Lu¹⁸⁺ with a weaker or stronger exclusion principle

Lu¹⁸⁺ (iodine-like lutetium) has 53 electrons and a fixed nucleus, with H = Σᵢ(−½∇ᵢ² − 71/rᵢ) + W (continuum, nonrelativistic, atomic units), where W sums 1/rᵢⱼ over 1378 pairs. Suppose that the electrons were fermions with g spin states: g = 2 is the real case, and g = 53 has the same lowest energy as bosons. Bound the lowest energy E(g) for g = 1, 2, 4, 6, 8 and 53.

Bounds on energies and on their ratios are rounded outwards (lower ones down, upper ones up). Gaps and percentages come from the printed numbers.

Without W, shell n holds gn² particles at −2520.5/n²:

g | shell populations | Σ 1/(2n²) | E(g) ≥
1 | 1, 4, 9, 16, 23 | 123/50 | −12401
2 | 2, 8, 18, 25 | 121/32 | −19062
4 | 4, 16, 33 | 35/6 | −29406
6 | 6, 24, 23 | 131/18 | −36688
8 | 8, 32, 13 | 157/18 | −43969
53 | 53 | 53/2 | −133587

Smearing the 53 electrons to Gaussians of width s lowers their repulsion, and their difference from a screening charge (charges q shaped like exp(−r²/a²)) has a positive Coulomb energy. Dropping that square gives Onsager's inequality W ≥ Σᵢu(rᵢ) − D, with u(r) = maxₛ[Σq erf(r/√(a² + s²))/r − 1/(√(2π)s)] and D = ΣΣqq′/√(π(a² + a′²)). That leaves independent electrons, whose lowest levels we add up. This holds for every g, with g(2l + 1) places in each level of −½∇² − 71/r + u.

For g = 1, (q, a) = (1.8, 0.034), (6.4, 0.098), (16.4, 0.26), (28.1, 0.67) gives D ≤ 2874.52 and, per electron, the lower bounds 1s −2304.50, 2s −447.51, 2p³ −440.34, 3s −137.82, 3p³ −133.61, 3d⁵ −125.26, 4s −50.17, 4p³ −47.85, 4d⁵ −43.32, 4f⁷ −36.86, 5s −21.29, 5p³ −20.12, 5d⁵ −17.86, 5f⁷ −14.75, 6s −11.36, 5g⁶ −10.99, so E(1) ≥ −6257.82 − 2874.52 ≥ −9133. Hartree–Fock for 1s 2s 2p³ 3s 3p³ 3d⁵ 4s 4p³ 4d⁵ 4f⁷ 5s 5p³ 5d⁵ 5f⁷ 5g⁶ 6s gives E(1) ≤ −9012.

For g = 2, (q, a) = (1.8, 0.021), (5.6, 0.059), (16.2, 0.15), (29.3, 0.43) gives D ≤ 4542.89 (the unrounded sum of self-energies near 61.6, 212, 698, 796 and cross terms near 182, 217, 138, 635, 427, 1176) and, per electron, the lower bounds 1s² −2186.66, 2s² −374.00, 2p⁶ −359.81, 3s² −99.01, 3p⁶ −92.28, 3d¹⁰ −79.39, 4s² −32.97, 4p⁶ −30.11, 4d¹⁰ −24.81, 4f⁷ −17.88, so E(2) ≥ −9445.64 − 4542.89 ≥ −13989. Hartree–Fock for [Kr] 4d¹⁰ 4f⁷ gives E(2) ≤ −13735.

For g = 4, (q, a) = (3, 0.017), (11.9, 0.06), (18.1, 0.17), (19.9, 0.28) gives D ≤ 7252.61 and, per electron, the lower bounds 1s⁴ −2022.36, 2s⁴ −287.69, 2p¹² −263.65, 3s⁴ −62.86, 3p¹² −54.19, 3d¹⁷ −38.49, so E(4) ≥ −13960.05 − 7252.61 ≥ −21213. Hartree–Fock for 1s⁴ 2s⁴ 2p¹² 3s⁴ 3p¹² 3d¹⁷ gives E(4) ≤ −20727.

For g = 6, (q, a) = (3.8, 0.015), (6.7, 0.044), (17.1, 0.083), (25.2, 0.26) gives D ≤ 8953.38 and, per electron, the lower bounds 1s⁶ −1903.43, 2s⁶ −247.02, 2p¹⁸ −215.33, 3s⁶ −56.39, 3p¹⁷ −47.32, so E(6) ≥ −17921.42 − 8953.38 ≥ −26875. Hartree–Fock for 1s⁶ 2s⁶ 2p¹⁸ 3s⁶ 3p¹⁷ gives E(6) ≤ −26210.

For g = 8, (q, a) = (3.8, 0.013), (5, 0.03), (27.5, 0.082), (16.5, 0.27) gives D ≤ 11128.89 and, per electron, the lower bounds 1s⁸ −1795.09, 2s⁸ −204.94, 2p²⁴ −168.35, 3s⁸ −48.68, 3p⁵ −39.80, so E(8) ≥ −20629.08 − 11128.89 ≥ −31758. Hartree–Fock for 1s⁸ 2s⁸ 2p²⁴ 3s⁸ 3p⁵ gives E(8) ≤ −30907.

For g = 53, (q, a) = (1.5, 0.0063), (12.7, 0.013), (27.6, 0.025), (11.2, 0.048) gives D ≤ 45691.08 (the unrounded sum of self-energies near 142, 4950, 12156, 1043 and cross terms near 1488, 1812, 392, 14036, 3227, 6445) and, per electron, the lower bounds 1s⁵³ −726.68, so E(53) ≥ −38514.04 − 45691.08 ≥ −84206. Hartree–Fock for 1s⁵³ gives E(53) ≤ −80473. By hand, 53 copies of exp(−ζr) with ζ = 71 − 5 × 52/16 = 54.75 give −53ζ²/2 ≤ −79435.

Each gap, split by evaluating the steps in the determinant, against its exchange and self-interaction energy X (uncertified):

g | gap | gap/upper bound's size | smearing loss | dropped square | the rest | X | gap/X
1 | 121 | 1.3% | 44 | 75 | 2 | 212 | 0.57
2 | 254 | 1.8% | 110 | 141 | 3 | 268 | 0.95
4 | 486 | 2.3% | 218 | 263 | 5 | 342 | 1.4
6 | 665 | 2.5% | 296 | 363 | 6 | 382 | 1.7
8 | 851 | 2.8% | 372 | 473 | 6 | 428 | 2.0
53 | 3733 | 4.6% | 1459 | 2240 | 34 | 864 | 4.3

Thomas–Fermi theory would make E proportional to g^(2/3), which ratios of the bounds can test.

g | (g/2)^(2/3) | E(g)/E(2), certified | that scaling is
1 | 0.630 | 0.644 to 0.665 | too small
4 | 1.587 | 1.481 to 1.545 | too large
6 | 2.080 | 1.873 to 1.957 | too large
8 | 2.520 | 2.209 to 2.313 | too large
53 | 8.889 | 5.752 to 6.131 | too large

So the exclusion principle costs Lu¹⁸⁺ between 66484 and 70471 hartree.